7 repelling beads joined by 10 springs

Classical beads a to g move in three dimensions. Each of the springs ab, ae, bc, bd, bg, cd, cf, cg, de, df has the energy r²/2, and each of the 21 pairs of beads adds 1/r², r being their distance. Springs can cross. Enclose the lowest energy E₀.

Bounds are rounded outwards (lower ones down, upper ones up), the best c down, and energies in other dimensions up. Gaps come from the printed bounds.

For any w > 0, 1/r² ≥ m(w) − wr²/2 with m = √(2w), and equality at w = 2/r⁴. Giving each pair a weight w leaves Σ m(w) plus a quadratic form in the positions, with the matrix Ω = L − L(w), where L is the springs' graph Laplacian and L(w) that of the weights. So Ω ⪰ 0 proves E₀ ≥ Σ m(w).

Equal weights. The degrees are 2, 4, 4, 4, 2, 2, 2, and det(λ − L) = λ(λ³ − 10λ² + 29λ − 21)(λ³ − 10λ² + 29λ − 25). Its lowest nonzero root, 1.08777, must cover the eigenvalue 7w of L(w), so w = 0.1553 (rounded down) and E₀ ≥ 11.70.

Paths. There are 10, 9, 2 pairs at graph distances D = 1, 2, 3. Try w = c/D⁴. By Cauchy–Schwarz a pair's r² is at most D times the sum of r² along a shortest path, so it loads each spring there by c/D³, shared equally among such paths. The loads, divided by c, are
ab de: 1 + 3/8 + 1/27 = 1.412
bd: 1 + 2/8 + (2/3)/27 = 1.2747
bg df: 1 + (3/2)/8 + (2/3)/27 = 1.2122
bc cd cf cg: 1 + (3/2)/8 + (1/3)/27 = 1.1998
ae: 1 + 1/8 + (2/3)/27 = 1.1497
Loads up to 1 keep Ω ⪰ 0, so c ≈ 0.7082. The unrounded c gives m ≈ 1.1901, 0.2975, 0.1322 and E₀ ≥ 14.84. Testing Ω directly allows c = 0.7935, for 15.71.

Free weights. E is convex in the Gram matrix of the beads, so its minimum in 6 dimensions is easy to find, and its unrounded distances give the best w, here rounded down.
pairs | D | r | w | m
ab de | 1 | 1.345 | 0.61 | 1.10454
ae | 1 | 1.262 | 0.787 | 1.25459
bc cd | 1 | 1.233 | 0.864 | 1.31453
bd | 1 | 1.307 | 0.684 | 1.16962
bg df | 1 | 1.268 | 0.774 | 1.24419
cf cg | 1 | 1.250 | 0.819 | 1.27984
ac ce | 2 | 2.473 | 0.0534 | 0.32680
ad be | 2 | 1.860 | 0.167 | 0.57793
ag ef | 2 | 2.541 | 0.0479 | 0.30952
bf dg | 2 | 2.207 | 0.0843 | 0.41061
fg | 2 | 2.495 | 0.0515 | 0.32094
af eg | 3 | 3.100 | 0.0216 | 0.20785
Ω has the diagonal 0.313, 0.817, 0.527, 0.817, 0.313, 0.202, 0.202, and exact elimination finds only the positive pivots 0.313, 0.331, 0.504, 0.623, 0.001, 0.001. So E₀ ≥ 16.2967. Weights of 14 digits (<0.01 s) give 16.303176, and with the best of 150 descents in 3D,
16.303176 ≤ E₀ ≤ 16.303177.

Relative to the upper bound, the gap is 28% with equal weights, 9.0% with paths, 3.6% with the best c and under 0.0001% with free weights. The relaxed optimum spans 2 dimensions (numerically), with Σx² = 7.17, 4.76 along its principal axes. In a ground state the form ½ Σ Ω_ij x_i·x_j of the 14-digit weights can't exceed their gap, 1×10⁻⁶. Past its lowest 3, the eigenvalues of that Ω exceed 0.28, so the squared distances from a plane sum to at most 8×10⁻⁶. In 1D the best found is 24.204.